The best order of 6 unequal ions in a linear harmonic trap

6 classical particles move on the x axis: 2 of kind A (charge q = 2, trap energy x²), 2 of kind B (charge q = 3, trap energy 1.5x²), 1 of kind C (charge q = 4, trap energy 2x²) and 1 of kind D (charge q = 9, trap energy 4.5x²). A pair at distance r adds qq′/r. Find the order in the ground state, and enclose its energy E₀.

Bounds, including the cost of other orders, are rounded outwards (lower ones down, upper ones up), and the closest rival's energy down and its slack up. Percentages come from the printed bounds.

Clusters first. Write each trap energy as kx²/2. The k total 23, so Lagrange's identity bounds the trap energy below by Σ_pairs kk′r²/46, and each pair can be minimized alone.
pair | number | energy | best r | minimum
AA | 1 | (2/23)r² + 4/r | 2.844 | 2.1098
AB | 4 | (3/23)r² + 6/r | 2.844 | 3.1647
AC | 2 | (4/23)r² + 8/r | 2.844 | 4.2196
AD | 2 | (9/23)r² + 18/r | 2.844 | 9.4941
BB | 1 | (9/46)r² + 9/r | 2.844 | 4.7471
BC | 2 | (6/23)r² + 12/r | 2.844 | 6.3294
BD | 2 | (27/46)r² + 27/r | 2.844 | 14.2412
CD | 1 | (18/23)r² + 36/r | 2.844 | 18.9882
So E₀ ≥ 107.07. The sum of a triple's three such pair energies has the minimum (certified as below) ABA 9.304 (×2), ACA 11.501 (×1), ADA 22.252 (×1), ABB 12.269 (×2), ACB 15.044 (×4), ADB 28.561 (×4), ADC 34.833 (×2), BCB 19.266 (×1), BDB 35.621 (×1), BDC 42.629 (×2). Each pair lies in 4 triples, and dividing the total by 4 gives E₀ ≥ 115.28. The 15 clusters of 4, divided by 6, give 123.12. The 6 clusters of 5, divided by 4, give 129.08.

In a fixed order each pair energy is convex in x′ − x, so it lies above its tangent at trial positions, a constant force qq′/r². The particles then decouple. With G the net force on one from the others, minimizing kx²/2 − Gx gives E ≥ E_trial − Σ (kx − G)²/(2k) for that whole order. Take ABCDBA at −3.55, −2.38, −1.14, 0.56, 2.27, 3.47. For each later particle, a row gives the distance, the pair energy and the force on that particle.
A₁ | 1.17, 5.12821, 4.383 | 2.41, 3.3195, 1.377 | 4.11, 4.37956, 1.066 | 5.82, 1.03093, 0.177 | 7.02, 0.5698, 0.081
B₂ | 1.24, 9.67742, 7.804 | 2.94, 9.18367, 3.124 | 4.65, 1.93548, 0.416 | 5.85, 1.02564, 0.175
C₃ | 1.7, 21.17647, 12.457 | 3.41, 3.51906, 1.032 | 4.61, 1.73536, 0.376
D₄ | 1.71, 15.78947, 9.234 | 2.91, 6.18557, 2.126
B₅ | 1.2, 5, 4.167
particle | G | kx | slack
A₁ | −7.084 | −7.1 | 6.4×10⁻⁵
B₂ | −7.136 | −7.14 | 2.7×10⁻⁶
C₃ | −4.684 | −4.56 | 0.0019
D₄ | 5.287 | 5.04 | 0.0034
B₅ | 6.692 | 6.81 | 0.0023
A₆ | 6.925 | 6.94 | 5.6×10⁻⁵
The rows' pair energies sum to 14.428 + 21.82221 + 26.43089 + 21.97504 + 5, and the trap adds 44.87975. The minimum for ABCDBA is therefore in [134.5281, 134.5359].

trial for ABCDBA | lower | upper | gap/E₀
equal spacing 1.4 from −3.6, matched to the equilibrium | 115 | 138 | 17%
equilibrium rounded to 0.1 | 133.98 | 134.60 | 0.46%
equilibrium rounded to 0.01 | 134.5281 | 134.5359 | 0.0058%
equilibrium rounded to 0.001 | 134.534929 | 134.534947 | 1.3×10⁻⁵%
Measured from the final upper bound, the cluster bounds leave 20%, 14%, 8.5% and 4.1%.

The closest rival, ABBDCA, taken at −3.56, −2.39, −1.27, 0.31, 2.11, 3.44, has the unbalanced forces 0.06, −0.094, −0.008, −0.017, 0.04, 0.009, so it can't go below its energy less its slack, 134.6233 − 0.0027 = 134.6206. Certifying all 90 orders (up to reflection) at their equilibria, in interval arithmetic, took 0.1 s. The table has the lowest 14 and the highest two.
rank | order | spacings | E, at least
1 | ABCDBA | 1.17, 1.24, 1.71, 1.70, 1.20 | 134.534944
2 | ABBDCA | 1.16, 1.12, 1.58, 1.80, 1.33 | 134.6230
3 | ABDBCA | 1.20, 1.70, 1.57, 1.22, 1.30 | 134.722
4 | AACDBB | 1.02, 1.13, 1.72, 1.65, 1.27 | 134.746
5 | AABDCB | 1.01, 1.01, 1.60, 1.76, 1.40 | 134.808
6 | ABCDAB | 1.17, 1.24, 1.70, 1.53, 1.12 | 134.893
7 | ABADCB | 1.16, 0.99, 1.44, 1.76, 1.40 | 134.928
8 | ABDCAB | 1.20, 1.70, 1.70, 1.08, 1.08 | 134.978
9 | ACADBB | 1.30, 1.08, 1.43, 1.65, 1.27 | 135.031
10 | ACBDAB | 1.30, 1.21, 1.57, 1.52, 1.12 | 135.081
11 | ACDBAB | 1.33, 1.80, 1.57, 0.97, 1.08 | 135.087
12 | AADCBB | 1.05, 1.58, 1.69, 1.20, 1.23 | 135.126
13 | ACDABB | 1.33, 1.80, 1.42, 0.96, 1.23 | 135.167
14 | ABDACB | 1.20, 1.70, 1.41, 1.06, 1.36 | 135.171
89 | CBBAAD | 1.26, 1.01, 0.85, 0.75, 1.39 | 140.91
90 | CBAABD | 1.25, 0.87, 0.73, 0.86, 1.55 | 141.06
The first equilibrium's energy is at most 134.534945. So 134.534944 ≤ E₀ ≤ 134.534945, and the ground state is ABCDBA. Any inequivalent order costs at least 0.088 more, about 0.065% of E₀.